Temple's bound for an excited level of H₈⁷⁺ as a piece of the honeycomb lattice

Nuclei 1–8, each of charge 1, are fixed in the xy plane at (0,3), (2,3), (3,2), (3,4), (5,0), (5,2), (6,1) and (8,1), with x in units of 0.75 and y in units of 0.75√3. An electron in ℝ³, at distances r₁, …, r₈ from them, has H = −½Δ − 1/r₁ − … − 1/r₈ in atomic units. We enclose the lowest level E that transforms like x under C₂h, about the centroid, from a trial function's mean ⟨H⟩ and variance σ².

Bounds are rounded outwards (lower ones down, upper ones up), and gaps come from the printed numbers. Each basis's ⟨H⟩ and Eckart's numerator are rounded up, and ρ and Eckart's denominator down.

The point group C₂h makes the sites within {1,8}, {2,7}, {3,6} and {4,5} equivalent. The distances, which the sums use unrounded, are
site | to 1 | to 2 | to 3 | to 4 | to 5 | to 6 | to 7 | to 8 | others' charge/distance, summed
1 | 0 | 1.5 | 2.60 | 2.60 | 5.41 | 3.97 | 5.20 | 6.54 | 2.22
2 | 1.5 | 0 | 1.5 | 1.5 | 4.5 | 2.60 | 3.97 | 5.20 | 3.05
3 | 2.60 | 1.5 | 0 | 2.60 | 3 | 1.5 | 2.60 | 3.97 | 3.07
4 | 2.60 | 1.5 | 2.60 | 0 | 5.41 | 3 | 4.5 | 5.41 | 2.36

All trial functions below have E's symmetry. If ρ is at most the next level of that symmetry, then ⟨(H−E)(H−ρ)⟩ ≥ 0, so E ≥ ⟨H⟩ − σ²/(ρ − ⟨H⟩) once ⟨H⟩ < ρ. Birman–Schwinger with N Sturmian shells on each of the 8 sites and a bounded tail certifies these floors under the first three such levels:
N | lowest | second | third | time
2 | −5.75 | −5.58 | −5.53 | 20 ms
4 | −3.90 | −3.25 | −3.18 | 30 ms
6 | −3.56 | −2.87 | −2.68 | 80 ms
8 | −3.48 | −2.79 | −2.54 | 0.2 s
12 | −3.451 | −2.768 | −2.486 | 3.3 s
So take ρ = −2.77.

As a first trial function u, add up
−e^(−0.25rᵢ²) + 3e^(−2rᵢ²) for i = 1, and its negative for i = 8;
7e^(−0.25rᵢ²) + 10e^(−2rᵢ²) for i = 2, and its negative for i = 7;
5e^(−2rᵢ²) for i = 3, and its negative for i = 6;
−e^(−0.25rᵢ²) + 3e^(−2rᵢ²) for i = 4, and its negative for i = 5.
With T = −½Δ and V = T − H, normalized u has ⟨T⟩ = 0.856, ⟨V⟩ = 4.212, ‖Tu‖² = 2.138, 2⟨Tu,Vu⟩ = 9.734 and ⟨V²⟩ = 19.673. So ⟨H⟩ is in [−3.357, −3.356] and σ² = ‖Hu‖² − ⟨H⟩² ≈ 2.138 − 9.734 + 19.673 − 11.264, from unrounded integrals, is at most 0.813, which gives E ≥ −3.357 − 0.813/0.586 ≥ −4.75.

Now give each site Gaussians with exponents 0.02×2.5ʲ, j = 0–32 for s, 0–16 for p, 0–7 for d and 2–5 for f, and keep their combinations of that symmetry; the interval integrals take 40 s. Temple uses the Ritz vector, and Lehmann's bound is Temple's maximized over the basis, which grows in j or in angular momentum, whichever gives the smaller σ². The split is the percentage of σ² within 0.08 of a site, from 0.08 to 0.8, and beyond 0.8 (uncertified).
basis | size | ⟨H⟩ | σ² ≤ | split | Temple | Lehmann | its gap/(−E)
s, j≤4 | 20 | −3.385 | 0.719 | 37/53/10 | −4.56 | −4.46 | 31%
s, j≤7 | 32 | −3.429 | 0.356 | 77/18/5 | −3.97 | −3.92 | 14%
s, j≤11 | 48 | −3.430 | 0.0982 | 59/22/19 | −3.58 | −3.57 | 4.1%
s, j≤16 | 68 | −3.4304 | 0.0463 | 14/46/40 | −3.501 | −3.492 | 1.8%
sp, j≤16 | 204 | −3.4436 | 0.0101 | 61/21/18 | −3.459 | −3.458 | 0.42%
sp, j≤21 | 224 | −3.44367 | 0.00466 | 15/46/39 | −3.4506 | −3.4498 | 0.18%
spd, j≤21 | 320 | −3.44416 | 0.000768 | 80/14/6 | −3.4453 | −3.4453 | 0.033%
spd, j≤26 | 340 | −3.444168 | 0.000232 | 34/45/21 | −3.44452 | −3.44445 | 0.0082%
spdf, j≤26 | 404 | −3.444175 | 8.96×10⁻⁵ | 72/15/13 | −3.44431 | −3.44430 | 0.0036%
spdf, j≤32 | 428 | −3.4441756 | 3.17×10⁻⁵ | 20/44/36 | −3.444223 | −3.444215 | 0.0011%
In the last row Temple's bound is 3.17×10⁻⁵/0.674 ≈ 4.7×10⁻⁵ under ⟨H⟩, and beats the Sturmian floor −3.451.

Raising the top exponent from 12 to 477 divides σ² by 3.6 and lifts Temple's bound by 0.39, while the unrounded ⟨H⟩ moves by 0.001. A missing cusp costs variance in proportion to (charge × ψ)² at the site. The best ψ has |ψ| = 0.15 at {1,8}, |ψ| = 0.49 at {2,7}, |ψ| = 0.24 at {3,6} and |ψ| = 0.18 at {4,5}, which, counting every site, predicts shares of 7%, 68%, 16% and 9% (rounded to total 100%); within 0.08 of the sites, the row spd, j≤21 has 7%, 67%, 16% and 10% (rounded to total 100%).

Leaving out some of the 428 functions moves the two unrounded bounds as follows:
left out | ⟨H⟩ rises by | Lehmann falls by
j>11 | 4.5×10⁻⁶ | 0.081
exponents up to 0.05 | 7.1×10⁻⁸ | 3.7×10⁻⁷
p | 0.00044 | 0.0082
d | 0.00020 | 0.0027
f | 6.8×10⁻⁶ | 0.00015
those on {1,8} | 0.0024 | 0.016
those on {2,7} | 0.029 | 0.51
those on {3,6} | 0.0068 | 0.018
those on {4,5} | 0.0037 | 0.0041

The second level's floor from N = 2, −5.58, is under E itself and can't serve as ρ. With ρ = −3.25 from N = 4, Temple's last gap would be 0.00016 in place of 4.7×10⁻⁵. Lehmann's method with two levels under ρ = −2.49 gives E ≥ −3.444203. Its floor for the second level of this symmetry, with the second Ritz value, puts that level in [−2.76179, −2.76167], which is [0.68238, 0.68254] above E. By Eckart's inequality, at most (⟨H⟩ − E)/(ρ − E) ≤ 2.8×10⁻⁵/0.674 ≤ 4.2×10⁻⁵ of the last Ritz vector's squared norm lies outside the true state. Altogether −3.444203 ≤ E ≤ −3.4441756.